# Onsager's bound, improved by the squares of the random-phase approximation: one B–C π bond and one B–F σ bond of the molecule NC=BF

The molecule CH₃BFN (SMILES NC=BF). Bond lengths in Å: C–B 1.39; B–F 1.30. We keep 4 electrons in 4 localized RHF/6-31G orbitals, and freeze the other 26. Filled in the mean field: 1 = σ(B–F), 2 = π(C–B). Empty: 3 = π*(C–B), 4 = σ*(B–F).

H = Σ h_pq E_pq + ½ Σ (pq|rs) (E_pq E_rs − δ_qr E_ps), where E_pq = a†_p↑ a_q↑ + a†_p↓ a_q↓. It is defined by these rounded integrals, in millihartree, with h_pq = h_qp and (pq|rs) = (qp|rs) = (rs|pq). Any others are zero.
h11 = −2956, h22 = −1380, h33 = −1164, h44 = −1324, h12 = −14, h13 = 7, h14 = 127, h23 = 134, h24 = 2, h34 = −30
(11|11) = 971, (11|22) = 294, (11|33) = 365, (11|44) = 673, (22|22) = 442, (22|33) = 425, (22|44) = 318, (33|33) = 440, (33|44) = 371, (44|44) = 555
(12|12) = 5, (13|13) = 11, (14|14) = 147, (23|23) = 119, (24|24) = 15, (34|34) = 33
(11|12) = 6, (11|13) = −7, (11|14) = −187, (11|23) = −92, (11|24) = −2, (11|34) = 3, (22|13) = 1, (22|14) = 34, (22|23) = 44, (22|24) = 1, (22|34) = −4, (33|12) = −1, (33|13) = 2, (33|14) = 27, (33|23) = 17, (33|24) = −3, (44|12) = 3, (44|13) = −3, (44|14) = −62, (44|23) = −86, (44|34) = 1
(12|13) = −6, (12|14) = −3, (12|23) = 2, (12|24) = 8, (12|34) = −12, (13|14) = 3, (13|23) = −2, (13|24) = −10, (13|34) = 13, (14|23) = −11, (14|24) = 2, (14|34) = −1, (23|34) = −8, (24|34) = −20

Proved bounds are rounded outwards, the gaps between them come from the printed numbers, and a number after “at most” is rounded up. Means, estimates and other approximate numbers below are rounded one at a time, so a list of them can miss its exact total in the last digit, and one that shows as zero may just be small. The bounds and gains that are used to compare choices come from unrounded coefficients, so a proof with rounded ones can differ from them. Choices that are combined are tuned again together, so their gains do not simply add.

The aim is to bound the lowest energy E of 4 electrons from below, by writing H as nonnegative operators plus a one-electron operator. Write E12 for E_pq with p = 1 and q = 2, n1 = E11, T12 = E12 + E21 and |A|² = A†A.

## The repulsion as a sum of squares

Measure the densities from their mean-field values: δn1 = n1 − 2, δn2 = n2 − 2, δn3 = n3 and δn4 = n4. Let X_pq be δn_p for p = q and T_pq for p < q, and W = ½ Σ (pq|rs) X_pq X_rs, summed over p ≤ q and r ≤ s. Then H − W = Σ h_pq E_pq + J − S. Here J is the mean field's Hartree potential less its Hartree energy, and S = ½ Σ (pr|rq) E_pq is the self-interaction:
J = −4002 + 2530 n1 + 1472 n2 + 1580 n3 + 1982 n4 + 12 T12 − 12 T13 − 306 T14 − 96 T23 − 2 T24 − 2 T34
S = 567 n1 + 290.5 n2 + 301.5 n3 + 375 n4 + 3 T12 − 2 T13 − 114 T14 + 17.5 T23 − 5 T24 + 2 T34

Completing the square in each X in turn (a Cholesky factorization) writes W as a sum of squares of Hermitian operators, whose weights are all positive: δn1 486, δn2 176, δn3 11, δn4 20, T12 2.4, T13 1.9, T14 29, T23 25, T24 0.74, T34 1.4. Dropping W, as Onsager did, leaves
H ≥ −4002 − 993 n1 − 198.5 n2 + 114.5 n3 + 283 n4 − 5 T12 − 3 T13 − 65 T14 + 20.5 T23 + 5 T24 − 34 T34
A one-electron operator is least when the lowest eigenvectors of its matrix are filled with two electrons each. Its eigenvalues, rounded down, are −996.4, −200, 109.5 and 292.7, so E ≥ −4002 − 2·996.4 − 2·200 = −6394.8. Here and below, weights and slacks are shown rounded, but the weights' signs and the bounds on the eigenvalues were checked in exact arithmetic.

## A trial state

H is small enough to diagonalize numerically, so we use the ground state and its energy to choose a short trial state, allowing up to seven configurations and 26 determinants in all. For an upper bound, mix these configurations, where |2200⟩ means a†_1↑ a†_1↓ a†_2↑ a†_2↓ acting on the vacuum, and so on:
φ1 = |2200⟩
φ2 = |2020⟩
φ3 = |0202⟩
φ4 = |↑↓↑↓⟩ − |↑↓↓↑⟩ − |↓↑↑↓⟩ + |↓↑↓↑⟩
The determinant |2200⟩ has the energy −2·2956 − 2·1380 + 971 + 442 + 4·294 − 2·5 = −6093. By the Slater–Condon rules, the lower triangle of ⟨φi|H + 6093|φj⟩ is
φ1: 0
φ2: 119, 702
φ3: 147, 0, 2924
φ4: 42, −26, −26, 6428
Take ψ = 100 φ1 − 16 φ2 − 5 φ3 − φ4. Then ⟨ψ|H + 6093|ψ⟩ = −278052 and ⟨ψ|ψ⟩ = 10285, so E ≤ −6093 − 278052/10285 ≤ −6120.0.

## Where the slack is

Dropping W treats every X as if it could stay at zero. But in |2200⟩ a transition density T_ia, from an orbital i to an emptier orbital a, has ⟨T_ia²⟩ = n_i − n_a, so the loss should be near ½ Σ (n_i − n_a)(ia|ia) = 11 + 147 + 119 + 15 = 292. The bounds are in fact about 274.8 apart, of which ⟨W⟩ in ψ is 242.6, and 32.2 is the one-electron operator's mean in ψ above its minimum.

## Squares that nearly vanish on the ground state

The de-excitation E_ia gives zero on the mean-field state, so a square built around it wastes little. With a little T_ia added, w E_ia + c T_ia = (w + c) E_ia + c E_ai has the form of an annihilation operator of the random-phase approximation. For any C = Σ c_pq X_pq and w > 0,
|w E_ia + C|²/w = w E_ai E_ia + ½ (T_ia C + C T_ia) + C²/w + ½ [E_ai − E_ia, C].
The two middle terms come out of W. The commutator is a one-electron operator, by [E_pq, E_rs] = δ_qr E_ps − δ_ps E_rq. The first term has to be paid for by the gap between the two orbitals' levels, which are the coefficients of n_i and n_a in the bound on H above. The operator E_ai E_ia is at most 2, and vanishes if a is empty or i is full, so for any split w = u + v with u, v ≥ 0,
2u (2 − n_i) + 2v n_a − w E_ai E_ia ≥ 0.
Subtracting this from H raises level i by 2u and lowers level a by 2v. For an estimate take C = c T_ia alone. It uses up the term ½ K T_ia² of W, where K = (ia|ia), when c + c²/w = K/2, and its commutator c (n_a − n_i) then gains c for each electron that i has more than a. The levels meet when 2w + 2c reaches their gap Δ, which gives c = KΔ/(2K + 2Δ).

| excitation i → a | K | Δ | c | w | estimated gain |
| --- | --- | --- | --- | --- | --- |
| 1 → 3 | 11 | 1107.5 | 5.4 | 548 | 11 |
| 1 → 4 | 147 | 1276 | 66 | 572 | 132 |
| 2 → 3 | 119 | 313 | 43.1 | 113 | 86 |
| 2 → 4 | 15 | 481.5 | 7.3 | 233 | 15 |

Excitations that share an orbital have to share its distance from the Fermi level, so begin with the best set that share none, leaving out any that gains under a tenth as much as the largest. That is 1 → 4 and 2 → 3, for an estimated gain of 218. Once T_ia² is used up, W can stay positive only if its other terms with T_ia go too. So each further X_pq enters C with about (ia|pq)/(1 + 2c/w), less whatever any other squares already take of that coupling. Since all the levels have to fit around one Fermi level, we take w and its split into u and v from a numerical optimization of every coefficient, and then tune them to suit this rule for C.

For 1 → 4 take u = 380 and v = 74:
1520 − 760 n1 + 148 n4 − 454 E41E14 ≥ 0
|454 E14 + C14|²/454 ≥ 0, with C14 = 64.2 T14 − 147 δn1 + 27 δn2 + 21 δn3 − 49 δn4 − 2 T12 + 2 T13 − 6.7 T23 + 2 T24 − T34
½ [E41 − E14, C14] = −64.2 n1 + 64.2 n4 − T12 + 0.5 T13 − 49 T14 − T24 + T34

For 2 → 3 take u = 21 and v = 63:
84 − 42 n2 + 126 n3 − 84 E32E23 ≥ 0
|84 E23 + C23|²/84 ≥ 0, with C23 = 40.1 T23 − 49 δn1 + 23 δn2 + 9 δn3 − 45 δn4 + T12 − T13 − 1.2 T14 − 4 T34
½ [E32 − E23, C23] = −40.1 n2 + 40.1 n3 + 0.5 T12 + 0.5 T13 + 7 T23 + 2 T24

Subtract all these nonnegative operators from H. An exact Cholesky factorization confirms that what remains of W is still a sum of squares. Its terms in the T_ia² are roughly
5.5 T13² + 0.20 T14² + 0.16 T23² + 7.5 T24²
Dropping it leaves
H ≥ −5606 − 168.8 n1 − 116.4 n2 − 51.6 n3 + 70.8 n4 − 4.5 T12 − 4 T13 − 16 T14 + 13.5 T23 + 4 T24 − 35 T34
Its eigenvalues, rounded down, are −170.5, −119.7, −56.9 and 80.9, so E ≥ −5606 − 2·170.5 − 2·119.7 = −6186.4.

The lower bound is at most 66.4 below the upper bound. Evaluating each nonnegative part in ψ shows where that slack lies.

| part | slack |
| --- | --- |
| the bound on E41E14 | 2.5 |
| the square for 1 → 4 | 7.0 |
| the bound on E32E23 | 4.2 |
| the square for 2 → 3 | 9.8 |
| what remains of W | 28.3 |
| the one-electron part | 14.5 |
| rounding of the total and of the rows above | 0.1 |

## What to add next

- A square for another excitation takes its exchange integral out of W, but competes for the same gaps.
- The bound on E_ai E_ia is loose when both electrons have moved from i to a. Squares of pair operators can put that slack to use. A plain square leaves a loss of K − 2c = K²/(K + Δ), which is roughly twice the pair's true correlation energy, so they should win back about half of that.
- Any sum q of the δn is an integer, so q(q + 1) ≥ 0 and q(q − 1) ≥ 0. Subtracting a multiple of the first spends some of W to lower those orbitals' levels, and of the second to raise them, which can leave more room for u and v.
- A leftover term in T_ia lets the one-electron part mix i and a without paying any repulsion. Centring the squares on another density adds that density's potential, which can cancel the term.

With every coefficient optimized numerically, the inequalities used so far would give about −6184.6. The table has a selection of candidates. The last column is how much each candidate would add to that, optimized in the same way (computed, not proved).

| candidate | evidence | gain |
| --- | --- | --- |
| a square for 1 → 3 | what remains of W's T13² term is 11 in ψ, and level 3 is now 117 above level 1 | 8.7 |
| a square for 2 → 4 | what remains of W's T24² term is 15 in ψ, and level 4 is now 187 above level 2 | 17.6 |
| pair squares for 1 → 4 | ½ K²/(K + Δ) ≈ 7.6 | 9.1 |
| pair squares for 2 → 3 | ½ K²/(K + Δ) ≈ 16.4 | 13.2 |
| a downward shift of levels 2 and 3 | now at −116 and −52 | 0.0 |
| an upward shift of levels 2 and 3 | now at −116 and −52 | 0.0 |
| new centres | T23 has the coefficient 14, and level 3 is now 65 above level 2 | 14.4 |

Go through the best candidates in order of gain, keeping each that still adds enough to those already kept, up to three now and two more in a second and last round. What counts as enough is set afresh in each round, from its best gain and the distance to the upper bound. Take a square for 2 → 4, new centres and pair squares for 2 → 3, for a bound of about −6147.7.

After that the others would add: a square for 1 → 3, 7.4; pair squares for 1 → 4, 7.9; a downward shift of levels 2 and 3, 0.0; an upward shift of levels 2 and 3, 0.0.

Take pair squares for 1 → 4 and a square for 1 → 3 as well, for a bound of about −6132.0.

## The improved proof

Start again from Onsager's form of H, with new weights and with operators D in place of the C. The weights are found as before, and the D follow the same rule as the C. With that rule and the rounding, the proof can fall short of the optimized bound.

With the pair operator P_p = a_p↓ a_p↑, the bound on E_ai E_ia still holds after subtracting 2u |P_i†|² + 2v |P_a|². Put in their place 2u |P_i† + t P_a†|² + 2v |P_a + t P_i|², which nearly vanish if −t is near the amplitude for moving the pair from i to a. Since 2 (P_a†P_i + P_i†P_a) = T_ia² − 2 E_ai E_ia + n_a − n_i, 2|P_i|² ≤ n_i and 2|P_a†|² ≤ 2 − n_a, that gives
2u (2 − n_i) + 2v n_a + ½ s (T_ia² + n_a − n_i) + u t² (2 − n_a) + v t² n_i − w E_ai E_ia ≥ 0,
where s = 2 (u + v) t and w = u + v + s. We round u t² and v t² up.

For 1 → 4 take u = 364, v = 45 and s = 63, so that t ≈ 0.08:
1460.4 − 759.2 n1 + 119.3 n4 + 31.5 T14² − 472 E41E14 ≥ 0
|472 E14 + D14|²/472 ≥ 0, with D14 = 38.7 T14 − 162.2 δn1 + 29.9 δn2 + 23.5 δn3 − 54.7 δn4 − 2.5 T12 + 2.4 T13 − 6.9 T23 + 1.5 T24 − T34
½ [E41 − E14, D14] = −38.7 n1 + 38.7 n4 − 0.75 T12 + 0.5 T13 − 53.75 T14 − 1.25 T24 + 1.2 T34

For 2 → 3 take u = 27, v = 68 and s = 37, so that t ≈ 0.19:
110.2 − 69.9 n2 + 153.4 n3 + 18.5 T23² − 132 E32E23 ≥ 0
|132 E23 + D23|²/132 ≥ 0, with D23 = 32.7 T23 − 64.7 δn1 + 30 δn2 + 11.8 δn3 − 58.6 δn4 + 1.2 T12 − T13 − 1.9 T14 − 5.3 T34
½ [E32 − E23, D23] = −32.7 n2 + 32.7 n3 + 0.5 T12 + 0.6 T13 + 9.1 T23 + 2.65 T24

For 2 → 4 take u = 0 and v = 66:
132 n4 − 66 E42E24 ≥ 0
|66 E24 + D24|²/66 ≥ 0, with D24 = 6.5 T24 − 1.5 δn1 + 0.8 δn2 − 2.5 δn3 − 0.1 δn4 + 6.2 T12 − 5 T13 + 0.2 T14 − 15.6 T34
½ [E42 − E24, D24] = −6.5 n2 + 6.5 n4 − 0.1 T12 + 3.1 T14 + 7.8 T23 + 0.45 T24

For 1 → 3 take u = 44 and v = 0:
176 − 88 n1 − 44 E31E13 ≥ 0
|44 E13 + D13|²/44 ≥ 0, with D13 = 4.5 T13 − 5.5 δn1 + 1.1 δn2 + 1.3 δn3 − 2.8 δn4 − 4.2 T12 + 0.2 T14 − 0.3 T23 − 3.3 T24 + 8.7 T34
½ [E31 − E13, D13] = −4.5 n1 + 4.5 n3 + 0.15 T12 − 3.4 T13 − 4.35 T14 − 2.1 T23 + 0.1 T34

To recentre, replace each X by X − x in the D and in what remains of W, and each E_ia in its square by E_ia − x_ia/2. These squares stay nonnegative, and the commutators don't change. The x are tuned numerically along with the weights, and x_ia tends to have the opposite sign to the leftover coefficient of T_ia:
−0.02 for δn1, −0.1 for δn2, 0.1 for δn3, 0.02 for δn4, 0.02 for T12, 0.02 for T14, −0.02 for T23, −0.02 for T24, 0.06 for T34
The old squares minus the new ones is linear in the X, and joins the one-electron part. It is Σ (pq|rs) x_pq (X_rs − ½ x_rs) + ½ Σ (w − 2s) x_ia (T_ia − ½ x_ia). That comes to
3.7468 − 0.42 n1 − 1.68 n2 + 1.86 n3 + 3.54 n4 − 1.04 T12 + 1.14 T13 + 8.26 T14 − 6.2 T23 − 2.32 T24 + 2.64 T34

Subtract all these nonnegative operators from H. An exact Cholesky factorization confirms that what remains of W is still a sum of squares. Its terms in the T_ia² are roughly
0.14 T13² + 0.098 T14² + 0.096 T23² + 0.11 T24²
Dropping it leaves
H ≥ −5744.8532 − 103.02 n1 − 91.08 n2 − 74.24 n3 − 9.96 n4 − 5.84 T12 + 0.44 T13 − 1.74 T14 − 0.5 T23 + 0.83 T24 − 32.66 T34
Its eigenvalues, rounded down, are −105.5, −88.8, −88 and 3.7, so E ≥ −5744.8532 − 2·105.5 − 2·88.8 = −6133.4532.

The lower bound is at most 13.5 below the upper bound. Evaluating each nonnegative part in ψ shows where that slack lies.

| part | slack |
| --- | --- |
| the bound on E41E14 | 1.1 |
| the square for 1 → 4 | 1.3 |
| the bound on E32E23 | 0.5 |
| the square for 2 → 3 | 1.0 |
| the bound on E42E24 | 0.7 |
| the square for 2 → 4 | 2.0 |
| the bound on E31E13 | 0.5 |
| the square for 1 → 3 | 1.3 |
| what remains of W | 3.4 |
| the one-electron part | 1.7 |

## Result

So, rounding outwards, −6133.5 ≤ E ≤ −6120.0 is proved for this Hamiltonian. The window is 13.5 millihartree wide, against the 27 by which the upper bound lies below the mean-field determinant. Diagonalizing in floating point gives E ≈ −6120.7, which isn't part of the proof.